The third electron miniband of a GaAs/AlGaAs superlattice with six layers in 33 nm

At zero in-plane momentum, an electron's envelope u(z) has H = −(d/dz) p (d/dz) + V, with p = (38.1/m) meV nm² for a relative mass m. These model layers repeat without end:

layer | material | d (nm) | V (meV) | m
1 | Al0.2Ga0.8As | 2.5 | 165 | 0.084
2 | GaAs | 8 | 0 | 0.067
3 | Al0.2Ga0.8As | 3 | 165 | 0.084
4 | GaAs | 10 | 0 | 0.067
5 | Al0.2Ga0.8As | 2.5 | 165 | 0.084
6 | GaAs | 7 | 0 | 0.067

Enclose miniband 3 for all Bloch vectors, in meV.

All bounds are rounded outwards (lower ones down, upper ones up). Widths, gaps and percentages come from the printed bounds.

A free (Neumann) cut lets u jump, so it can only lower the levels. A hard (Dirichlet) one forces u = 0, and can only raise them. Neither leaves any dependence on the Bloch vector. Cutting all six interfaces leaves boxes with levels V + p(jπ/d)², from j = 0 if free and j = 1 if hard. Here p ≈ 453.6, 568.7, 453.6, 568.7, 453.6, 568.7 and pπ²/d² ≈ 716, 87.7, 497, 56.1, 716, 115. Rounded outwards, the free levels start 0, 0, 0, 56 and the hard ones 57, 88, 115, 225.

Cutting through the middles of layers 1, 3 and 5 leaves three wells.

between layers | lowest free levels ≥ | lowest hard levels ≤
1 and 3 | 28.3, 116.3 | 48.1, 193.8
3 and 5 | 21.6, 88.4 | 34.3, 137.5
5 and 1 | 31.6, 134.5 | 60.6, 244.4

Sorted, these put miniband 3 in [31.6, 60.6] and miniband 4 above 88.4, which proves a gap between them.

Each level is certified by a count. A layer's solution with end values u and w gives ⟨H − E⟩ = a(u² + w²) − 2buw, where q = √(|E − V|/p), a = pq cot qd and b = pq/sin qd (hyperbolic if E < V). Adding these forms gives an exact Schur complement, a cyclic matrix in which neighbouring interfaces couple by −b (the last by +b if u is antiperiodic). So the levels below E number Σ ⌊qd/π⌋, over layers with E > V, plus that matrix's negative pivots (Wittrick–Williams).

By Floquet theory the bottom of miniband 3 is the third periodic level. At E = 46.6, with p and q unrounded in the later columns:

layer | E − V | q | qd | a | b
1 | −118.4 | 0.5109 | 1.277 | 270.80 | 140.10
2 | 46.6 | 0.2863 | 2.290 | −142.58 | 216.40
3 | −118.4 | 0.5109 | 1.533 | 254.41 | 104.98
4 | 46.6 | 0.2863 | 2.863 | −568.36 | 591.22
5 | −118.4 | 0.5109 | 1.277 | 270.80 | 140.10
6 | 46.6 | 0.2863 | 2.004 | −75.26 | 179.34

From the interface before layer 1, the diagonal is 195.54, 128.22, 111.83, −313.95, −297.56, 195.54 and the corner entry −179.34. These rounded entries have pivots 196, 27.8, −1570, −307, 841, 2.0, of the same signs as the exact ones, so the count is 0 + 2 = 2 and the bottom is above 46.6.

The top of miniband 3 is the third antiperiodic level. At E = 49.9:

layer | E − V | q | qd | a | b
1 | −115.1 | 0.5037 | 1.259 | 268.526 | 141.068
2 | 49.9 | 0.2962 | 2.370 | −173.106 | 241.540
3 | −115.1 | 0.5037 | 1.511 | 251.870 | 105.983
4 | 49.9 | 0.2962 | 2.962 | −929.307 | 944.450
5 | −115.1 | 0.5037 | 1.259 | 268.526 | 141.068
6 | 49.9 | 0.2962 | 2.074 | −92.638 | 192.244

From the interface before layer 1, the diagonal is 175.888, 95.420, 78.764, −677.437, −660.781, 175.888 and the corner entry 192.244. These rounded entries have pivots 176, −17.7, 3371, −681, 649, −0.23, of the same signs as the exact ones, so the count is 0 + 3 = 3 and the top is below 49.9.

Bisecting on the same count gives the levels for each choice of cut:

cut at | bottom ≥ | top ≤ | excess over the last row's width | time
every interface | 0 | 115 | 3471% | –
every barrier | 31.6 | 60.6 | 801% | 0.5 s
middle of layer 1 only | 38.9 | 52.0 | 307% | 0.1 s on average
middle of layer 2 only | 38.7 | 101.9 | 1863% | –
middle of layer 3 only | 46.46 | 50.43 | 23% | –
middle of layer 4 only | 36.5 | 102.4 | 1947% | –
middle of layer 5 only | 42.8 | 54.1 | 251% | –
middle of layer 6 only | 45.3 | 101.5 | 1645% | –
no cut | 46.68 | 49.90 | – | 81 ms

The free cut in layer 1 loses about 7.8 at the bottom. Adding γu² just after it and subtracting γu² just before it changes nothing in the uncut crystal, but makes the bound 45.29 at γ = −270, 46.68 at γ = −550 and 45.19 at γ = −1100 meV nm. These γ are chosen from the uncut crystal's edge state, as about half, once and twice its p(du/dz)/u ≈ −548 there.

With no cut, the bottom is also at most 46.69 and the top at least 49.89, so the width lies in [3.20, 3.22]. Miniband 2 ends in [36.39, 36.40], so the gap below lies in [10.28, 10.30]. Miniband 4 starts in [102.59, 102.60], so the gap above lies in [52.69, 52.71].